One qubit and three modes with tilted, longitudinal and transverse coupling

With Pauli matrices X, Y, Z and untruncated oscillators a, b and c, in units of a's quantum,
H = 1.5Z + a†a + b†b + 0.5c†c + (X + 0.5Z)(a + a†) + 0.8Z(b + b†) + 0.4X(c + c†).
Bound the ground energy E from below, by sums of squares and by constraints on the ground state's moments.

Bounds are rounded outwards (lower ones down, upper ones up). Gaps and percentages come from the printed numbers, unless stated otherwise.

H is real. A Ritz state with up to 14 quanta gives E ≤ −2.81655107, which is S ≈ 1.32 below the uncoupled level at −1.500. Dropping the squares A†A with A = X + 0.5Z + a, A†A with A = 0.8Z + b and 0.5A†A with A = 0.8X + c leaves −2.21 + 1.5Z, so E ≥ −3.7100, a gap of 0.68 S.

Any other squares A†A may be dropped too, if what remains acts on the qubit alone. Letting A combine a, a†, b, b†, c, c† and qubit operators of the same symmetry gives −3.0039, closing 79% of that gap. Further terms in A, the best pair first, with the runners-up in brackets:
iYb and iYb†: −2.8744, 94% closed (in their place, the pair with iYa would reach about −2.8830 and that with Xa −2.9175).
Xa and Xa†: −2.8521, 96% closed (in their place, the pair with Za would reach about −2.8618 and that with Xb −2.8625).
Xc and Xc†: −2.8336, 98% closed (in their place, the pair with iYc would reach about −2.8367 and that with Xb −2.8397).
Xb and Xb†: −2.8252, 99% closed (in their place, the pair with Zb would reach about −2.8265 and that with iYa −2.8300).
iYa and iYa†: −2.8181, 99.8% closed (in their place, the pair with Za would reach about −2.8204 and that with Zb −2.8229).

Pruned and rounded, such a certificate is H = R + Σ Qᵢⱼvᵢ†vⱼ, with Q positive semidefinite and given by its lower triangle:
v = (X, iY, Z, a, a†, c, c†, iYb, iYb†),
Q = [1.784; −0.75, 0.62; 0.286, 0, 0.355; 0.732, −0.153, 0.543, 0.933; 0.268, −0.153, −0.043, 0, 0.067; 0.247, −0.112, 0.037, −0.042, 0.014, 0.47; 0.153, −0.112, −0.037, −0.014, 0.042, 0, 0.03; −0.616, −0.077, 0.079, −0.013, −0.136, −0.006, −0.054, 0.969; −0.184, 0.077, −0.079, −0.136, −0.013, −0.054, −0.006, 0, 0.031].
Expanding reproduces H's terms with oscillators, for example:
Xa: 0.732 + 0.268 = 1
Za: 0.543 − 0.043 = 0.5
Zb: 0.616 + 0.184 = 0.8
Xc: 0.247 + 0.153 = 0.4
a†a: 0.933 + 0.067 = 1
b†b: 0.969 + 0.031 = 1
c†c: 0.47 + 0.03 = 0.5
b: −0.077 + 0.077 = 0
iYa: 0.153 − 0.153 = 0
Xb: 0.079 − 0.079 = 0
What remains is R = −2.887, so E ≥ −2.887. This short version closes 92% of the first gap.

Allowing every A that is linear in the oscillators is the same as minimizing ⟨H⟩ over moments of degree 2 with all ⟨A†A⟩ ≥ 0, and gives −2.81709. An eigenstate also has ⟨[H, O]⟩ = 0, which that optimum violates. Of the most violated cases, these four gain most, with shares from unrounded bounds:
[H, Xb] = 0.8iY − Xb + 3iYb + i(Yab + Ya†b) + 1.6i(Yb² + Yb†b) has the mean −0.024. Imposed alone, it closes 9.3% of what is left.
[H, Za] = −0.5 − iY − Za − 2i(Ya² + Ya†a) − 0.8i(Yac + Yc†a) has the mean 0.016. Imposed alone, it closes 7.2% of what is left.
[H, Zb] = −0.8 − Zb − 2i(Yab + Ya†b) − 0.8i(Ybc + Yc†b) has the mean 0.012. Imposed alone, it closes 5.2% of what is left.
[H, Zc] = −0.4iY − 0.5Zc − 2i(Yac + Ya†c) − 0.8i(Yc² + Yc†c) has the mean 0.011. Imposed alone, it closes 5.1% of what is left.
A ground state has ⟨O†[H, O]⟩ ≥ 0 as well, since O cannot lower its energy. The cases that limit the fourth moments are
O = a²: ⟨2Xa†²a + Za†²a + 2a†²a²⟩ ≤ 0.
O = ab: ⟨0.8Za†b†a + Xa†b†b + 0.5Za†b†b + 2a†b†ab⟩ ≤ 0.
O = ac: ⟨0.4Xa†c†a + Xa†c†c + 0.5Za†c†c + 1.5a†c†ac⟩ ≤ 0.
O = b²: ⟨1.6Zb†²b + 2b†²b²⟩ ≤ 0.
O = bc: ⟨0.4Xb†c†b + 0.8Zb†c†c + 1.5b†c†bc⟩ ≤ 0.
O = c²: ⟨0.8Xc†²c + c†²c²⟩ ≤ 0.

In the table O runs over the products whose commutator fits the degree, and ⟨Oᵢ†[H, Oⱼ]⟩ is a positive matrix.
constraints | moments | lower bound | gap/S | time
degree 2: squares | 59 | −2.81709 | 4.1e-4 | 10 ms
and [H, O] | 59 | −2.81679 | 1.8e-4 | 10 ms
and O†[H, O] | 59 | −2.81679 | 1.8e-4 | 20 ms
degree 4: squares alone | 429 | −2.81709 | 4.1e-4 | 0.2 s
and O†[H, O] for O = a², ab, ac, b², bc, c² | 429 | −2.816646 | 7.2e-5 | 0.2 s
and [H, O] | 429 | −2.816587 | 2.7e-5 | 0.3 s
and O†[H, O] | 429 | −2.81655109 | 1.5e-8 | 0.6 s
Squares of degree 4 alone gain nothing, as their quartic terms cannot cancel. The solver's residuals are bounded with the ground state's ‖aᵏψ‖ ≤ 1.5ᵏ, ‖bᵏψ‖ ≤ 0.8ᵏ and ‖cᵏψ‖ ≤ 0.8ᵏ, which follow from taking those powers for O. Maximizing ⟨H⟩ under the last row's constraints gives E ≤ −2.8165508 with no trial state.

With ⟨H⟩ held below the Ritz bound, the sixth row encloses these moments of the equal mixture of ground states:
moment | first row's optimum (uncertified) | proved
⟨Z⟩ | −0.845 | [−0.8456, −0.8454]
⟨Xa⟩ | −0.523 | [−0.5228, −0.5225]
⟨Za⟩ | −0.726 | [−0.7275, −0.7273]
⟨Zb⟩ | −0.600 | [−0.6006, −0.6004]
⟨Xc⟩ | −0.239 | [−0.2392, −0.2390]
⟨a²⟩ | 0.886 | [0.8862, 0.8865]
⟨a†a⟩ | 0.834 | [0.8358, 0.8362]
⟨b†b⟩ | 0.462 | [0.4621, 0.4623]
⟨c†c⟩ | 0.156 | [0.1565, 0.1568]